Ising model on the breathing kagome lattice, with J₁, J₂, J₄′ and h

The infinite breathing kagome lattice has sites (0,0), (2,0), (0,2), repeated with periods (5,0) and (0,5), with metric R² = x² + xy + y². Each site has a spin σ = ±1, and H = Σ J σᵢσⱼ − Σ h σᵢ, counting each pair once, with couplings labelled by symmetry class.

class | R² | example | pairs per site
1 | 4 | (0,0) to (2,0) | 1
2 | 9 | (−3,0) to (0,0) | 1
4′ | 25 | (0,2) to (5,2) | 1

Bound the ground-state energy per site, E₀, for (J₁, J₂, J₄′, h) = (−6, 2, 2, 1), (3, 1, 1, 1), (3, −1, 1, 2), (−8, −5, 8, 1), (4, −1, −1, 3) and (4, −1, −1, 6).

With spatial averages M = ⟨σ⟩ and C = ⟨σᵢσⱼ⟩, the energy per site is E = J₁C₁ + J₂C₂ + J₄′C₄′ − hM. An inequality that holds in every state of a small cluster can be averaged over all the cluster's symmetry images. That makes it a linear constraint on these moments in any configuration, periodic or not. Below, a, b, c, … are the values on a cluster's sites, in order, and brackets give the classes of their pairs. Each step adds a constraint that the last optimum violates, and minimizes E again. The steps were picked from a wider search, with the final certificate known.

For (−6, 2, 2, 1), E = −M − 6C₁ + 2C₂ + 2C₄′. Term by term, E ≥ −11 at the moments (M, C₁, C₂, C₄′) = (1, 1, −1, −1).
On the pair a (−3,0), b (0,0) [in class 2], L₁ = ⟨(1−a)(1−b)⟩ = 1 − 2M + C₂ ≥ 0. It was −2 at the last optimum; now linear programming gives E ≥ −10 at (0, 1, −1, −1).
On the equilateral triangle a (0,−3), b (−3,0), c (0,0) [all pairs in class 2], ⟨(a+b+c)²⟩ = 3 + 6C₂ ≥ 1, as the sum is odd, so L₂ = 1 + 3C₂ ≥ 0. It was −2; now E ≥ −9 at (1/3, 1, −1/3, −1).
On (0,2), (5,2) [in class 4′], L₃ = ⟨(1−a)(1−b)⟩ = 1 − 2M + C₄′ ≥ 0. It was −2/3; now E ≥ −26/3 at (0, 1, −1/3, −1).
On a (−5,2), b (−3,0), c (0,0), d (0,2) [ab, cd in class 1; bc in 2; da in 4′], one of a = b, b = c, c = d, d ≠ a must fail. Their failure rates obey 2(1 − C₁)/2 + (1 − C₂)/2 + (1 + C₄′)/2 ≥ 1, or L₄ = 2 − 2C₁ − C₂ + C₄′ ≥ 0. It was −2/3; now E ≥ −23/3 at (1/3, 1, −1/3, −1/3).
The certificate is E + 23/3 = (7/6)L₂ + (1/2)L₃ + (3/2)L₄ + 3(1 − C₁), in which no term is negative. From above, a search of periodic cells suggests σ = −1 only where x − y ≡ 0, 2, 13 mod 15 (9-site cell). Per cell 0 of 9, 6 of 9 and 6 of 9 pairs are antiparallel, which matches the optimum, so E₀ = −23/3.
Relative to the ordering energy (a uniformly random configuration’s energy minus this one’s), 23/3, the gap went 43%, 30%, 17%, 13%, 0, and dropping one constraint reopens it to 30% (L₂) or 13% (L₄). Dropping just L₃ costs nothing. The simpler choice of σ = +1 everywhere has moments (1, 1, 1, 1), so the certificate's nonzero term is L₂ = 4, and it lies (7/6)·4 = 14/3 above the lower bound.

For (3, 1, 1, 1), E = −M + 3C₁ + C₂ + C₄′. With L₁ to L₄, E ≥ −13/3 at (0, −1, −1/3, −1).
On (0,0), (2,0), (0,2) [all pairs in class 1], (a+b+c)² ≥ 1 gives L₅ = 1 + 3C₁ ≥ 0. It was −2; now E ≥ −7/3 at (0, −1/3, −1/3, −1).
The certificate is E + 7/3 = (1/3)L₂ + (1/2)L₃ + L₅ + (1/2)(1 + C₄′). Take σ = −1 only at (5,−3), (−3,0), (0,0), (5,0), (0,2), (2,5), with periods (10,0), (0,10) (12-site cell). Per cell 8 of 12, 8 of 12 and 12 of 12 pairs are antiparallel, which matches the optimum, so E₀ = −7/3.
Relative to the ordering energy, 7/3, the gap went 86%, 0, and dropping one constraint reopens it to 29% (L₂), 14% (L₃) or 86% (L₅). For general couplings the multipliers are J₂/3 on L₂, h/2 on L₃, J₁/3 on L₅ and (2J₄′ − h)/2 on (1 + C₄′). Varying h alone, the proof holds for 0 ≤ h ≤ 2. Above 2 the structure is beaten by σ = −1 only where 2x + y ≡ 0, 9 mod 10 (6-site cell), with moments (1/3, −1/3, −1/3, −1/3).

For (3, −1, 1, 2), E = −2M + 3C₁ − C₂ + C₄′. With L₁ to L₅, E ≥ −3 at (1, −1/3, 1, 1).
The certificate is E + 3 = L₃ + L₅ + (1 − C₂). Take σ = −1 only where x − y ≡ 0 mod 3 (9-site cell). Per cell 6 of 9, 0 of 9 and 6 of 9 pairs are antiparallel, and the moments are (1/3, −1/3, 1, −1/3), so E₀ = −3.
Relative to the ordering energy, 3, dropping one constraint reopens the gap to 67% (L₃) or 67% (L₅). The simpler choice of σ = −1 only where 2x + y ≡ 0, 9 mod 10 (6-site cell) has moments (1/3, −1/3, −1/3, −1/3), so the certificate's nonzero term is 1 − C₂ = 4/3, and it lies 4/3 above the lower bound.

For (−8, −5, 8, 1), E = −M − 8C₁ − 5C₂ + 8C₄′. With L₁ to L₅, E ≥ −13 at (0, 0, 1, −1).
On a (5,2), b (2,5), c (2,0), d (0,2) [cd in 1; ab in 2; bc, da in 4′], one of a = b, b ≠ c, c ≠ d, d ≠ a must fail. Their failure rates obey (1 − C₂)/2 + 2(1 + C₄′)/2 + (1 + C₁)/2 ≥ 1, or L₆ = 2 + C₁ − C₂ + 2C₄′ ≥ 0. It was −1; now E ≥ −37/3 at (0, 1/3, 1/3, −1).
The certificate is E + 37/3 = (1/2)L₃ + (13/3)L₄ + (2/3)L₆ + (11/6)(1 + C₄′). Take σ = −1 only at (0,−3), (−3,0), (0,0), (2,0), (5,0), (0,2), with periods (10,0), (0,10) (12-site cell). Per cell 4 of 12, 4 of 12 and 12 of 12 pairs are antiparallel, which matches the optimum, so E₀ = −37/3.
Relative to the ordering energy, 37/3, the gap went 5.4%, 0, and dropping one constraint reopens it to 5.4% (L₃), 70% (L₄) or 5.4% (L₆). For general couplings the multipliers are h/2 on L₃, (−J₁ − J₂)/3 on L₄, (J₁ − 2J₂)/3 on L₆ and (10J₂ + 6J₄′ − 2J₁ − 3h)/6 on (1 + C₄′). Varying h alone, the proof holds for 0 ≤ h ≤ 14/3.

For (4, −1, −1, 3), E = −3M + 4C₁ − C₂ − C₄′. With L₁ to L₆, E ≥ −19/3 at (1, −1/3, 1, 1).
On (0,0), (2,0) [in class 1], L₇ = ⟨(1−a)(1−b)⟩ = 1 − 2M + C₁ ≥ 0. It was −4/3; now E ≥ −13/3 at (1/3, −1/3, 1, 1).
On a (0,2), b (0,5), c (5,0), d (2,0) [da in 1; ab, cd in 2; bc in 4′], one of a = b, b = c, c = d, d ≠ a must fail. Their failure rates obey 2(1 − C₂)/2 + (1 − C₄′)/2 + (1 + C₁)/2 ≥ 1, or L₈ = 2 + C₁ − 2C₂ − C₄′ ≥ 0. It was −4/3; now E ≥ −11/3 at (1/3, −1/3, 1/3, 1).
On the sites of L₆, one of a = b, b = c, c ≠ d, d = a must fail. Their failure rates obey (1 − C₂)/2 + 2(1 − C₄′)/2 + (1 + C₁)/2 ≥ 1, or L₉ = 2 + C₁ − C₂ − 2C₄′ ≥ 0. It was −2/3; now E ≥ −31/9 at (1/3, −1/3, 5/9, 5/9).
On a (0,−5), b (2,−5), c (0,−3), d (5,−3), e (−5,0), f (−3,0), g (0,0), k (2,0), l (−5,2), m (0,2), add these lines, whose means follow the arrows:
  −(a + c + f + g + k + l) − 2(b + e + m) → −12M
  3(ab + ac + bc + ef + el + fl + gk + gm + km) → 27C₁
  −(cf + cg + fg) − 9dk → −12C₂
  −3(ae + bk + lm) − 9cd → −18C₄′
  7ck − (bg + ce + fm) − 2(af + gl) → 0, in a further class 3, with R² = 19
Over 2¹⁰ states the least sum is −27, so L₁₀ = 9 − 4M + 9C₁ − 4C₂ − 6C₄′ ≥ 0. It was −8/9; now E ≥ −10/3 at (1/3, −1/3, 2/3, 1/3).
The certificate is E + 10/3 = (11/24)L₅ + (5/4)L₇ + (1/4)L₈ + (1/8)L₁₀. Take σ = −1 only at (0,−3), (−3,0), (0,0), (5,5), with periods (10,0), (0,10) (12-site cell). Per cell 8 of 12, 2 of 12 and 4 of 12 pairs are antiparallel, which matches the optimum, so E₀ = −10/3.
Relative to the ordering energy, 10/3, the gap went 90%, 30%, 10%, 3.3%, 0, and dropping one constraint reopens it to 24% (L₅), 20% (L₇), 3.3% (L₈) or 3.3% (L₁₀). As C₄′ = 1/3 + (5/12)L₅ + (1/2)L₇ + (1/2)L₈ − (1/4)L₁₀, any configuration within ε of E₀ has 1/3 − 2ε ≤ C₄′ ≤ 1/3 + 2ε.

For (4, −1, −1, 6), E = −6M + 4C₁ − C₂ − C₄′. With L₁ to L₁₀, E ≥ −48/11 at (5/11, −1/11, 7/11, 7/11).
On a cluster of 11 sites, optimized weights (not listed), checked on all 2¹¹ states, give L₁₁ = 22 − 12M + 18C₁ − 9C₂ − 15C₄′ ≥ 0. It was −4/11; now E ≥ −196/45 at (19/45, −7/45, 29/45, 5/9).
The certificate is E + 196/45 = (41/15)L₇ + (4/15)L₈ + (1/15)L₁₀ + (1/45)L₁₁. Take σ = −1 only at (0,−20), (0,−13), (5,−13), (0,−10), (7,−10), (10,−10), (−3,−5), (0,−3), (5,−3), (10,−3), (−3,0), (0,0), (7,0), (10,0), (−20,2), (−10,2), (−13,5), (−10,5), (−3,5), (5,5), (12,5), (0,7), (−3,10), (0,10), (0,17), with periods (15,15), (−15,30) (81-site cell). Per cell 50 of 81, 14 of 81 and 22 of 81 pairs are antiparallel, and the moments are (31/81, −19/81, 53/81, 37/81), so −196/45 ≤ E₀ ≤ −352/81. The gap, (1/45)·(4/9) = 4/405, comes from L₁₁ = 4/9. The search did not close it.
Relative to the ordering energy, 352/81, the gap went 0.41%, 0.23%, and dropping one constraint widens it to 38% (L₇), 3.2% (L₈), 0.81% (L₁₀) or 0.41% (L₁₁). The simpler choice of σ = −1 only at (0,−3), (−3,0), (0,0), (5,5), with periods (10,0), (0,10) (12-site cell) has moments (1/3, −1/3, 2/3, 1/3), so the certificate's nonzero term is L₁₁ = 1, and it lies (1/45)·1 = 1/45 above the lower bound.

The searches whose results were kept took 2 s.